A moment bootstrap for the spinless t–V model on a two-dimensional net with triangles, pentagons and four sites per cell at n = 1/2

Spinless fermions move on an infinite two-dimensional lattice with sites A, B, C and D in each cell. Each cell's bonds, with the far end's cell offset in brackets, are of four types:
  α: A–B, A–C, B–D, C–D
  β: A–D
  γ: C–B(1,0), C–B(1,1)
  δ: D–A(0,1)
Each site has four bonds.

  H = Σ_bonds [−t T_ij + V q_i q_j],

with T_ij = c†_i c_j + h.c. and q_i = n_i − ½. Here t = 1 and V = 1. There are n = 1/2 fermions per site, or 2 per cell, and e is the ground-state energy per site. Which families of operators raise the lower bound on e most?

Bounds on e are rounded outwards (lower ones down, upper ones up), and a tiny safety margin can shift even round values. Gaps and percentages come from the rounded bounds.

For any operators O_a, the matrix ⟨O_a† O_b⟩ is positive semidefinite. The expectation values (moments) of a ground state averaged over the symmetries of H obey this. So the least energy of all symmetric moments that do, and that have the given density, is a lower bound, which a sum of squares certifies. Sites are named by position, so B10 is site B of cell (1,0). The equations of motion
  [c(A01), H] = −[c(D00) + c(B01) + c(C01) + c(D01)] + [q(D00) + q(B01) + q(C01) + q(D01)] c(A01),
  [c(B11), H] = −[c(C00) + c(C01) + c(A11) + c(D11)] + [q(C00) + q(C01) + q(A11) + q(D11)] c(B11)
suggest which O to try.

Positive density matrices on single bonds, kept throughout, give e ≥ −2.5001. At that optimum the amplitudes g = ⟨c†_i c_j⟩ around site A have Σg² = 4 × 0.500² ≈ 1.000, above Pauli's limit ⟨n⟩(1 − ⟨n⟩) = 0.500 × 0.500 ≈ 0.250. Operators are taken from windows: those of radius 0 to 2, counted in bonds, around the sites A00 B00 C00 D00 hold 4, 10 and 24 sites. Taking as O every c_i and c†_i in the largest window gives −1.3662. With windows of radius 0, 1 and 2 this bound is −1.8091, −1.4314 and −1.3662.

Upper bounds come from trial states. Uncorrelated sites, filled at random, have energy 0. A Hartree–Fock state with about equal densities on equivalent sites gives e ≤ −0.9376. Separate strips holding 11/12 of the bonds, in matrix-product states of bond dimension 50, give e ≤ −0.9065. A gap is the distance from a lower bound to −0.9376, relative to the energy 0.9376 gained over the uncorrelated sites.

Each round now tries every remaining family and keeps the best. One-site operators fill the window of radius 2, and the others that of radius 1, which has 11 bonds. Here a pair i, j is a bond; a triple i, j, k is any three connected sites; l is two bonds from i. Adjoints are included. The 5-site ρ is the density matrix of the sites A00 C00 D00 A01 B11. A ground state also has ⟨[H, O]⟩ = 0, which is tried for number-conserving O of low degree whose equation needs no new moments. Trials above a size limit were skipped. Each entry is the rise of the rounded lower bound, in percent of the distance 0.4286 from −1.3662 to the upper bound, and 0 stands for anything under 0.05.
family | new moments at first | round 1 | round 2 | round 3 | round 4 | round 5
{n_i, c†_i c_j} | 122 | 64.7 | 2.0 | 0.4 | kept | kept
c_i c_j | 18 | 35.2 | 0 | 0 | 0 | 0
q_i c_j | 154 | 76.5 | kept | kept | kept | kept
q_i q_j | 16 | 37.0 | 0 | 0 | 0 | 0
c†_i c_j c_k | 501 | 0 | 5.7 | kept | kept | kept
q_i q_j c_k | 607 | 70.9 | 4.0 | not tried | not tried | not tried
c_i c_j c_k | 119 | 37.0 | 0.1 | 0 | 0 | 0.1
c†_i c_l | 98 | 0 | 0 | 0 | 0.2 | kept
c_i c_l | 64 | 0 | 0 | 0 | 0 | 0
5-site ρ | 118 | 60.8 | 1.0 | 0.2 | 0 | 0
⟨[H, O]⟩ = 0 | 0 | no equations | 0.1 | 0.1 | 0.1 | 0.1
Once q_i c_j is in, the gain from c†_i c_j c_k grows from 0% to 5.7%. Most of what q_i q_j c_k offered in round 1 is also supplied by q_i c_j. Most of what {n_i, c†_i c_j} offered in round 1 is also supplied by q_i c_j.

In the ladder each row adds to those above it. The last columns are some uncertified means at one optimum. Sums and limits use their unrounded values.
added | moments | largest matrix | seconds for this solve alone | lower bound | gap | T_ij on α | q_i q_j on α | T_ij on β | T_ij on γ | T_ij on δ | Σg² | Pauli's limit
bonds only | 10 | 2 | <0.1 | −2.5001 | 167% | 1.000 | −0.250 | 1.000 | 1.000 | 1.000 | 1.000 | 0.250
c_i | 51 | 24 | <0.1 | −1.3662 | 46% | 0.363 | −0.250 | 0.397 | 0.514 | 0.587 | 0.192 | 0.250
q_i c_j | 205 | 46 | 0.1 | −1.0382 | 11% | 0.349 | −0.091 | 0.363 | 0.488 | 0.616 | 0.189 | 0.250
c†_i c_j c_k | 749 | 106 | 1 | −1.0136 | 8.1% | 0.352 | −0.077 | 0.369 | 0.491 | 0.591 | 0.183 | 0.250
{n_i, c†_i c_j} | 818 | 106 | 1 | −1.0118 | 7.9% | 0.348 | −0.072 | 0.382 | 0.502 | 0.591 | 0.184 | 0.250
c†_i c_l | 943 | 106 | 2 | −1.0110 | 7.8% | 0.349 | −0.071 | 0.381 | 0.503 | 0.591 | 0.184 | 0.250
⟨[H, O]⟩ = 0 | 943 | 106 | 2 | −1.0104 | 7.8% | 0.347 | −0.070 | 0.380 | 0.505 | 0.596 | 0.185 | 0.250

From the bound −1.0104 after round 5, leaving out c_i costs 0.0630; q_i c_j costs 0.0314; c†_i c_j c_k costs 0.0130; {n_i, c†_i c_j} costs 0.0026; c†_i c_l costs 0.0009; ⟨[H, O]⟩ = 0 costs 0.0006.

The gap 0.0728 of the best bound splits among the terms of H by the difference of their uncertified means:
term | coefficient per site | mean in the bound | in the best trial state | part of the gap
T_ij on α bonds | −1 | 0.34657 | 0.32442 | 0.0222
q_i q_j on α bonds | 1 | −0.06980 | −0.02749 | 0.0423
T_ij on β bonds | −0.25 | 0.38044 | 0.49260 | −0.0280
q_i q_j on β bonds | 0.25 | −0.04053 | −0.05949 | −0.0047
T_ij on γ bonds | −0.5 | 0.50450 | 0.52276 | −0.0091
q_i q_j on γ bonds | 0.5 | −0.11581 | −0.06714 | 0.0243
T_ij on δ bonds | −0.25 | 0.59585 | 0.53944 | 0.0141
q_i q_j on δ bonds | 0.25 | −0.11850 | −0.07157 | 0.0117

Result: −1.0104 ≤ e ≤ −0.9376, a gap of 7.8%.